Exactly solvable pieces for the spin-1/2 Heisenberg model on a modulated pyrochlore lattice, J = (1, 1/4, −1)

Spins 1/2 sit on an infinite pyrochlore lattice with a periodic pattern of couplings. Its 3D cell has four sites (A1, A2, B1, B2), and A2(−1,1,0) is A2 shifted by (−1,1,0) cells. Each cell's twelve bonds form three symmetry classes:
class 1, J₁ = 1: A1–A2, A1–A2(−1,1,0) (making chains)
class 2, J₂ = 1/4: A1–B1, A1–B1(−1,0,0), A1–B2, A1–B2(−1,0,−1), A2–B1, A2–B1(0,−1,0), A2–B2, A2–B2(0,−1,−1) (making a connected net)
class 3, J₃ = −1: B1–B2, B1–B2(0,0,−1) (making chains)
H = Σ J Sᵢ·Sⱼ counts each bond once, with ħ = 1. Bound the ground-state energy per site, e.

Decimal bounds are rounded outwards (lower ones down, upper ones up). Gaps and percentages come from the printed numbers.

Let cₖ be the mean of ⟨S·S⟩ over class k. The classes have 1/2, 2 and 1/2 bonds per site, so e = (1/2)c₁ + (1/2)c₂ − (1/2)c₃. An operator inequality on a small piece, averaged over its symmetry copies, constrains c₁, c₂ and c₃ in any state. Minimizing e under such constraints gives a lower bound. A piece's sites are numbered as listed, and a sum of spins shares its letter with its quantum number.

Single bonds allow −3/4 ≤ c₁, c₂, c₃ ≤ 1/4, so e ≥ −7/8, with the optimum c = (−3/4, −3/4, 1/4).

Stars.
(a) On the four-arm star {A1, A2, B1, B2, A2(−1,1,0)}, K = S₂+S₃+S₄+S₅ and T = S₁+K give S₁·K = (1/2)T(T+1) − (1/2)K(K+1) − 3/8, with minimum −3/2 at (K, T) = (2, 3/2) (next −1 at (1, 1/2), then 0 at (0, 1/2)). Its bonds 1–2, 1–5 (class 1) and 1–3, 1–4 (class 2) give 2c₁ + 2c₂ ≥ −3/2, which the last optimum's −3 violates.
By c₃ ≤ 1/4 and (a), e = (1/2)(−c₃) + (1/4)(2c₁ + 2c₂) ≥ −1/8 − 3/8 = −1/2, now at c = (−1/2, −1/4, 1/4).

Simplices.
(b) On the triangle {A1, A2, B1}, T = S₁+S₂+S₃ gives S₁·S₂ + S₁·S₃ + S₂·S₃ = (1/2)T(T+1) − 9/8, with minimum −3/4 at T = 1/2 (next 3/4 at 3/2). Its bonds 1–2 (class 1) and 1–3, 2–3 (class 2) give c₁ + 2c₂ ≥ −3/4, which the last optimum's −1 violates.
The new optimum also rests on a piece of an earlier kind.
(c) On the two-arm star {A1, A2, A2(−1,1,0)}, K = S₂+S₃ and T = S₁+K give S₁·K = (1/2)T(T+1) − (1/2)K(K+1) − 3/8, with minimum −1 at (K, T) = (1, 1/2) (next 0 at (0, 1/2), then 1/2 at (1, 3/2)). Its two bonds of class 1 give 2c₁ ≥ −1, which the last optimum's −1 just meets.
By c₃ ≤ 1/4, (c) and (b), e = (1/2)(−c₃) + (1/8)(2c₁) + (1/4)(c₁ + 2c₂) ≥ −1/8 − 1/8 − 3/16 = −7/16, now at c = (−1/2, −1/8, 1/4).

Complete multipartite pieces gain nothing, as c = (−1/2, −1/8, 1/4) still satisfies both inequalities kept for these pieces: 4c₂ ≥ −2, from equal weights on the square {A1, A2, B1, B2} (opposite corners first); and c₁ + 2c₂ + c₃ ≥ −2, from equal weights on the square {A1, B1, A2, B2} (opposite corners first).

Pieces with weighted inner bonds.
(d) On the tailed triangle {A1, A2(−1,1,0), A2, B1}, K = S₃+S₄, L = S₂+K and T = S₁+L give 2S₁·L + S₃·S₄ = T(T+1) − L(L+1) + (1/2)K(K+1) − 3/2, with minimum −9/4 at (K, L, T) = (0, 1/2, 0) and (1, 3/2, 1) (next −5/4 at (1, 1/2, 0)). Its bonds 1–2, 1–3 (class 1) and 1–4, 3–4 (class 2), counted with their weights, give 4c₁ + 3c₂ ≥ −9/4, which the last optimum's −19/8 violates.
(e) On the bow tie {A1, A2, B1, B1(−1,0,0), A2(−1,1,0)}, K = S₂+S₃, L = S₄+S₅, M = K+L and T = S₁+M give 2S₁·M + S₄·S₅ + S₂·S₃ = T(T+1) − M(M+1) + (1/2)L(L+1) + (1/2)K(K+1) − 9/4, with minimum −5/2 at (K, L, M, T) = (0, 1, 1, 1/2) and (1, 1, 2, 3/2) (next −3/2 at (0, 0, 0, 1/2) and (1, 1, 1, 1/2)), up to swapping like groups of sites. Its bonds 1–2, 1–5 (class 1) and 1–3, 1–4, 2–3, 4–5 (class 2), counted with their weights, give 4c₁ + 6c₂ ≥ −5/2, which the last optimum's −11/4 violates.
By c₃ ≤ 1/4, (d) and (e), e = (1/2)(−c₃) + (1/12)(4c₁ + 3c₂) + (1/24)(4c₁ + 6c₂) ≥ −1/8 − 3/16 − 5/48 = −5/12, now at c = (−1/2, −1/12, 1/4).

Trial states give upper bounds.
Point the spins in a plane, with A1 at 0°, A2 at 210°, B1 at 105°, B2 at 105° in every cell. Then c₁ = (1/4)cos 150°, c₂ = (1/4)cos 105° and c₃ = (1/4)cos 0°, so e ≤ −0.2656.
Put A2 down and A1, B1 and B2 up in every cell. Then 2 of 2, 4 of 8 and 0 of 2 bonds are antiparallel, so c = (−1/4, 0, 1/4) and e ≤ −1/4 = −0.25.
On each antiparallel bond of class 1, with i up and j down, now apply exp(−2iθ SˣᵢSʸⱼ), and write s = sin θ, u = cos θ. These gates commute, and a partner of spin S shortens a site's mean spin by u^(2S). Summing 2S over a site's partners gives m = 2 (A1, A2) and 0 (B1, B2). With g = uᵐ⁻¹, a gated bond's ⟨S·S⟩ is multiplied by gᵢgⱼ + s(gᵢ + gⱼ), and any other's by u^(2S) for each partner that its ends don't share:
  c₁ = −(1/4)u² − (1/2)su
  c₂ = 0
  c₃ = 1/4
At s = 0.53, c ≈ (−0.4045, 0, 0.25) and e ≤ −0.3272.
Or isolate the bond {A1, A2} and the bond {B1, B2}, repeated in every cell. Rotation-averaged ground states make all other bonds vanish. So e ≤ (−3/4 − 1/4)/4 = −1/4 = −0.25.

Each row keeps the pieces above it, except in the last column. Gaps run from the exact fractions above to the −0.3272 of the gated state, relative to its magnitude.
pieces added | inequalities kept for these pieces (the strongest for each left side) | e ≥ | gap | e ≥ from these and single bonds
single bonds | 6 | −0.8750 | 167% | −0.8750
stars | 11 | −0.5000 | 53% | −0.5000
simplices | 3 | −0.4375 | 34% | −0.5000
complete multipartite pieces | 2 | −0.4375 | 34% | −0.7500
pieces with weighted inner bonds | 72 | −0.4167 | 27% | −0.4167
The last column also rests on:
  for simplices, e = (1/4)c₁ + (1/2)(−c₃) + (1/4)(c₁ + 2c₂) ≥ −3/16 − 1/8 − 3/16 = −1/2
  for complete multipartite pieces, e = (1/2)c₁ + (1/2)(−c₃) + (1/8)(4c₂) ≥ −3/8 − 1/8 − 1/4 = −3/4
Of the inequalities kept in all rows together, 81 aren't printed above, as no bound in the table needs them.

So −0.4167 ≤ e ≤ −0.3272. The gated state leaves slack 0 in c₃ ≤ 1/4, 0.6320 in (d) and 0.8820 in (e). Multiplied by 1/2, 1/12 and 1/24, that is 0%, 59% and 41% of the gap of 0.0895. With e ≤ −0.3272, single bonds and the lettered inequalities force −0.500 ≤ c₁ ≤ −0.058; −0.346 ≤ c₂ ≤ 0.096; c₃ ≥ 0.071.

Varying J₂ alone also uses:
  2c₁ + 8c₂ ≥ −5/2, from weights 2 (1–2, 1–3, 1–4, 1–5) and 1 (2–3, 4–5) on the bow tie {B1, A1, A2, A1(1,0,0), A2(0,1,0)}
  6c₁ + 16c₂ ≥ −5, from weights 3 (1–2, 1–3, 1–4, 1–5, 1–6, 1–7) and 1 (2–3, 2–4, 5–6, 5–7) on the 7-site piece {A1, A2, B1, B2, A2(−1,1,0), B1(−1,0,0), B2(−1,0,−1)}
The bound is then a broken line:
J₂ | optimal c | e ≥
0 to 3/8 | (−1/2, −1/12, 1/4) | −3/8 − (1/6)J₂
3/8 to 2/3 | (−5/14, −5/28, 1/4) | −17/56 − (5/14)J₂
2/3 to 1 | (0, −5/16, 1/4) | −1/8 − (5/8)J₂
1 to 2 | (1/4, −3/8, 1/4) | −(3/4)J₂